The Neumann gap of a polyomino of 24 squares

· · · · · A · ·
· · · · · B · ·
· C · D · E F ·
G H I J K L M N
O P Q R S · · ·
T U V W X · · ·

With ∂ψ/∂n = 0 on the boundary of these 24 unit squares, the continuum −∇² has λ₁ = 0. Bound λ₂. Refine the bounds with high-order elements.

Bounds are rounded outwards (lower ones down, upper ones up). Widths come from the printed bounds.

Let m be the mean of ψ on a square. Over adjacent pairs, Σ(m − m′)² ≤ ∫|∇ψ|², and the variance within the squares is at most ∫|∇ψ|²/π². Adding the variances between and within them gives 1/λ₂ ≤ 1/a + 1/π², where a is the gap of the squares' graph Laplacian.

Dropping FM, GO, HP, IQ, KS, TU, UV, VW and WX leaves a tree. Join every pair of squares by its path. By Cauchy–Schwarz, 24/a is at most the largest total length of the paths through one link.

link | smaller side | sizes | each side's summed distances to it | total length
JR | OPQRSTUVWX | 10, 14 | 19, 36 | 10×14 + 14×19 + 10×36 = 766
JK | ABEFKLMN | 8, 16 | 18, 39 | 8×16 + 16×18 + 8×39 = 728
KL | ABEFLMN | 7, 17 | 11, 55 | 7×17 + 17×11 + 7×55 = 691
QR | OPQTUV | 6, 18 | 9, 54 | 6×18 + 18×9 + 6×54 = 594
EL | ABEF | 4, 20 | 4, 75 | 4×20 + 20×4 + 4×75 = 460
PQ | OPTU | 4, 20 | 4, 73 | 4×20 + 20×4 + 4×73 = 452
IJ | CGHI | 4, 20 | 5, 56 | 4×20 + 20×5 + 4×56 = 404
HI | CGH | 3, 21 | 2, 76 | 3×21 + 21×2 + 3×76 = 333
BE | AB | 2, 22 | 1, 96 | 2×22 + 22×1 + 2×96 = 258
OP | OT | 2, 22 | 1, 94 | 2×22 + 22×1 + 2×94 = 254
LM | MN | 2, 22 | 1, 80 | 2×22 + 22×1 + 2×80 = 226
RS | SX | 2, 22 | 1, 66 | 2×22 + 22×1 + 2×66 = 198
AB | A | 1, 23 | 0, 118 | 23 + 118 = 141
OT | T | 1, 23 | 0, 116 | 23 + 116 = 139
MN | N | 1, 23 | 0, 102 | 23 + 102 = 125
CH | C | 1, 23 | 0, 98 | 23 + 98 = 121
EF | F | 1, 23 | 0, 98 | 23 + 98 = 121
GH | G | 1, 23 | 0, 98 | 23 + 98 = 121
PU | U | 1, 23 | 0, 96 | 23 + 96 = 119
SX | X | 1, 23 | 0, 88 | 23 + 88 = 111
QV | V | 1, 23 | 0, 80 | 23 + 80 = 103
RW | W | 1, 23 | 0, 68 | 23 + 68 = 91
DJ | D | 1, 23 | 0, 64 | 23 + 64 = 87

So a ≥ 12/383 and λ₂ ≥ 0.0312. The full Laplacian has the diagonal (1, 2, 1, 1, 3, 2, 2, 4, 3, 4, 3, 3, 3, 1, 3, 4, 4, 4, 3, 2, 3, 3, 3, 2). With 0.0829 taken off it, the pivots are 0.917, 0.827, 0.917, 0.917, 1.71, 1.33, 1.92, 2.31, 2.48, 2.42, 2.50, 1.67, 0.928, −0.161, 2.25, 2.68, 2.86, 3.04, 2.89, 1.31, 1.21, 1.04, 0.907, 0.0041. Only N's is negative, so a > 0.0829 and λ₂ ≥ 0.0822. From above, try a bilinear ψ with these corner values:

  ·   ·   ·   ·   ·  20  20   ·   ·
  ·   ·   ·   ·   ·  19  19   ·   ·
  · −10 −10  −3  −3  16  16  15   ·
−11 −10  −9  −4  −1   9  13  15  16
−11 −10  −8  −5  −1   4  12  15  16
−11 −10  −8  −6  −3  −2   ·   ·   ·
−11 −10  −8  −6  −4  −3   ·   ·   ·

Summed from A to X, ∫|∇ψ|² = (6 + 54 + 4 + 24 + 190 + 24 + 6 + 16 + 100 + 76 + 400 + 286 + 40 + 6 + 6 + 24 + 40 + 88 + 166 + 6 + 24 + 24 + 40 + 12)/6 = 277, ∫ψ² = (13692 + 11052 + 3424 + 282 + 6652 + 7842 + 3972 + 3088 + 1570 + 310 + 466 + 3388 + 6826 + 8652 + 3972 + 2928 + 1660 + 550 + 88 + 3972 + 2928 + 1776 + 832 + 330)/36 = 2507 and ∫ψ = 1/2. Without its mean, ψ gives λ₂ ≤ 0.111. On triangles of diameter h, Crouzeix–Raviart elements with Liu's correction, and conforming linear ones, give these lower and upper bounds:

h | edges | lower | upper | width/upper | time
1 | 160 | 0.089 | 0.113 | 21% | 9 ms
1/2 | 608 | 0.0959 | 0.1053 | 8.9% | 20 ms
1/4 | 2368 | 0.0986 | 0.1024 | 3.7% | 50 ms
1/8 | 9344 | 0.0997 | 0.1013 | 1.6% | 0.4 s (also bounding λ₃ to λ₆)

The finest mesh also proves λ₃ ≥ ρ = 0.407. For a normalized trial state u of energy Λ < ρ and a field σ with div σ = −Λu and σ·n = 0 on the walls, let η² = ∫|σ − ∇u|². Lehmann–Goerisch gives 1/λ₂ ≤ 1/Λ + ρη²/(Λ²(ρ − Λ)).

degree | triangles | η² | lower | upper Λ | width/upper | time
2 | 96 | 0.0030 | 0.0987 | 0.10263 | 3.8% | 20 ms
3 | 288, graded | 3.71×10⁻⁵ | 0.100486 | 0.1005362 | 0.050% | 50 ms
4 | 480, graded | 1.05×10⁻⁶ | 0.1005087 | 0.10051015 | 0.0014% | 90 ms